Squares of differential operators for a quartic dispersion

(a) On the line, with p = −i d/dx, let H = p⁴ + (1/2)px²p + x⁴ + 3x². Enclose E₀, the infimum of ⟨H⟩.
(b) As in (a), with H = p⁴ + (1/2)px²p + 2x⁴ + 3x².
(c) As in (a), with H = p⁴ + (1/2)px²p + 4x⁴ + 3x².

Bounds are rounded outwards (lower ones down, upper ones up). Gaps and percentages come from the rounded numbers as printed.

(a) H is real, so take ψ real. Products are reduced by parts: ∫fψψ′ = −½∫f′ψ², ∫fψ′ψ″ = −½∫f′ψ′² and ∫fψψ″ = ∫(½f″ψ² − fψ′²).

The squares
  ‖ψ″ − (1/4)x²ψ + (5/6)ψ‖² = ⟨p⁴ + (1/2)px²p − (5/3)p² + (1/16)x⁴ − (5/12)x² + 7/36⟩
  (15/16)‖x²ψ − (22/45)ψ‖² = ⟨(15/16)x⁴ − (11/12)x² + 121/540⟩
  (5/3)‖ψ′ + (8/5)xψ‖² = ⟨(5/3)p² + (64/15)x² − 8/3⟩
  (1/15)‖xψ‖² = ⟨(1/15)x²⟩
add up to ⟨H − 607/270⟩, so E₀ ≥ 607/270 > 2.248.

Mixing xψ′ into the squares does better:
  ‖ψ″ + x²ψ + (25/16)xψ′ + ψ‖² = ⟨p⁴ + (113/256)px²p − (57/16)p² + x⁴ − (43/16)x² + 23/16⟩
  (15/256)‖xψ′‖² = ⟨(15/256)px²p⟩
  (57/16)‖ψ′ + (24/19)xψ‖² = ⟨(57/16)p² + (108/19)x² − 9/2⟩
  (1/304)‖xψ‖² = ⟨(1/304)x²⟩
These add up to ⟨H − 49/16⟩, so E₀ ≥ 49/16 > 3.062.

The state e^(−2x²/3) has ⟨p⁴⟩ = 4/3, ⟨px²p⟩ = 3/4, ⟨x⁴⟩ = 27/64 and ⟨x²⟩ = 3/8, so E₀ ≤ 4/3 + 3/8 + 27/64 + 9/8 = 625/192 < 3.256.

The state (1 − x²/8)e^(−x²/2) has ⟨p⁴⟩ = 1113/908, ⟨px²p⟩ = 705/908, ⟨x⁴⟩ = 393/908 and ⟨x²⟩ = 175/454, so E₀ ≤ 1113/908 + 705/1816 + 393/908 + 525/454 = 5817/1816 < 3.204.

So 3.062 ≤ E₀ ≤ 3.204, a gap of 4.9% of the height above the least value of H's Weyl symbol (2.92). Numerically (uncertified) E₀ ≈ 3.1703. On the same scale the lower bounds 2.248 and 3.062 miss it by 32% and 3.7%, and the upper bounds 3.256 and 3.204 by 2.9% and 1.2%.

(b) The squares
  ‖ψ″ − (1/4)x²ψ + ψ‖² = ⟨p⁴ + (1/2)px²p − 2p² + (1/16)x⁴ − (1/2)x² + 1/2⟩
  (31/16)‖x²ψ − (8/31)ψ‖² = ⟨(31/16)x⁴ − x² + 4/31⟩
  2‖ψ′ + (3/2)xψ‖² = ⟨2p² + (9/2)x² − 3⟩
add up to ⟨H − 147/62⟩, so E₀ ≥ 147/62 > 2.370.

Mixing xψ′ into the squares does better:
  ‖ψ″ + (7/5)x²ψ + (9/5)xψ′ + (28/25)ψ‖² = ⟨p⁴ + (11/25)px²p − (101/25)p² + (49/25)x⁴ − (553/125)x² + 1274/625⟩
  (1/25)‖x²ψ + xψ′ − (1/5)ψ‖² = ⟨(1/25)px²p + (1/25)x⁴ − (17/125)x² + 6/625⟩
  (1/50)‖xψ′ − (2/5)ψ‖² = ⟨(1/50)px²p + 7/625⟩
  (101/25)‖ψ′ + (138/101)xψ‖² = ⟨(101/25)p² + (19044/2525)x² − 138/25⟩
  (9/505)‖xψ‖² = ⟨(9/505)x²⟩
These add up to ⟨H − 2163/625⟩, so E₀ ≥ 2163/625 > 3.460.

The state e^(−3x²/4) has ⟨p⁴⟩ = 27/16, ⟨px²p⟩ = 3/4, ⟨x⁴⟩ = 1/3 and ⟨x²⟩ = 1/3, so E₀ ≤ 27/16 + 3/8 + 2/3 + 1 = 179/48 < 3.730.

The state (1 + x²/2)e^(−x²) has ⟨p⁴⟩ = 105/83, ⟨px²p⟩ = 273/332, ⟨x⁴⟩ = 537/1328 and ⟨x²⟩ = 127/332, so E₀ ≤ 105/83 + 273/664 + 537/664 + 381/332 = 603/166 < 3.633.

So 3.460 ≤ E₀ ≤ 3.633, a gap of 5.2% of the height above the least value of H's Weyl symbol (3.34). Numerically (uncertified) E₀ ≈ 3.5864. On the same scale the lower bounds 2.370 and 3.460 miss it by 36% and 3.8%, and the upper bounds 3.730 and 3.633 by 4.3% and 1.4%.

(c) The squares
  ‖ψ″ − (1/4)x²ψ + ψ‖² = ⟨p⁴ + (1/2)px²p − 2p² + (1/16)x⁴ − (1/2)x² + 1/2⟩
  (63/16)‖x²ψ − (16/63)ψ‖² = ⟨(63/16)x⁴ − 2x² + 16/63⟩
  2‖ψ′ + (13/8)xψ‖² = ⟨2p² + (169/32)x² − 13/4⟩
  (7/32)‖xψ‖² = ⟨(7/32)x²⟩
add up to ⟨H − 629/252⟩, so E₀ ≥ 629/252 > 2.496.

Mixing xψ′ into the squares does better:
  ‖ψ″ + 2x²ψ + (53/25)xψ′ + (6/5)ψ‖² = ⟨p⁴ + (309/625)px²p − (113/25)p² + 4x⁴ − (198/25)x² + 362/125⟩
  (7/1250)‖xψ′ + (20/7)ψ‖² = ⟨(7/1250)px²p + 26/875⟩
  (113/25)‖ψ′ + (175/113)xψ‖² = ⟨(113/25)p² + (1225/113)x² − 7⟩
  (224/2825)‖xψ‖² = ⟨(224/2825)x²⟩
These add up to ⟨H − 713/175⟩, so E₀ ≥ 713/175 > 4.074.

The state e^(−3x²/4) has ⟨p⁴⟩ = 27/16, ⟨px²p⟩ = 3/4, ⟨x⁴⟩ = 1/3 and ⟨x²⟩ = 1/3, so E₀ ≤ 27/16 + 3/8 + 4/3 + 1 = 211/48 < 4.396.

The state (1 − x²/5)e^(−x²/2) has ⟨p⁴⟩ = 537/332, ⟨px²p⟩ = 273/332, ⟨x⁴⟩ = 105/332 and ⟨x²⟩ = 55/166, so E₀ ≤ 537/332 + 273/664 + 105/83 + 165/166 = 2847/664 < 4.288.

So 4.074 ≤ E₀ ≤ 4.288, a gap of 5.4% of the height above the least value of H's Weyl symbol (4.00). Numerically (uncertified) E₀ ≈ 4.2478. On the same scale the lower bounds 2.496 and 4.074 miss it by 44% and 4.3%, and the upper bounds 4.396 and 4.288 by 3.7% and 1.0%.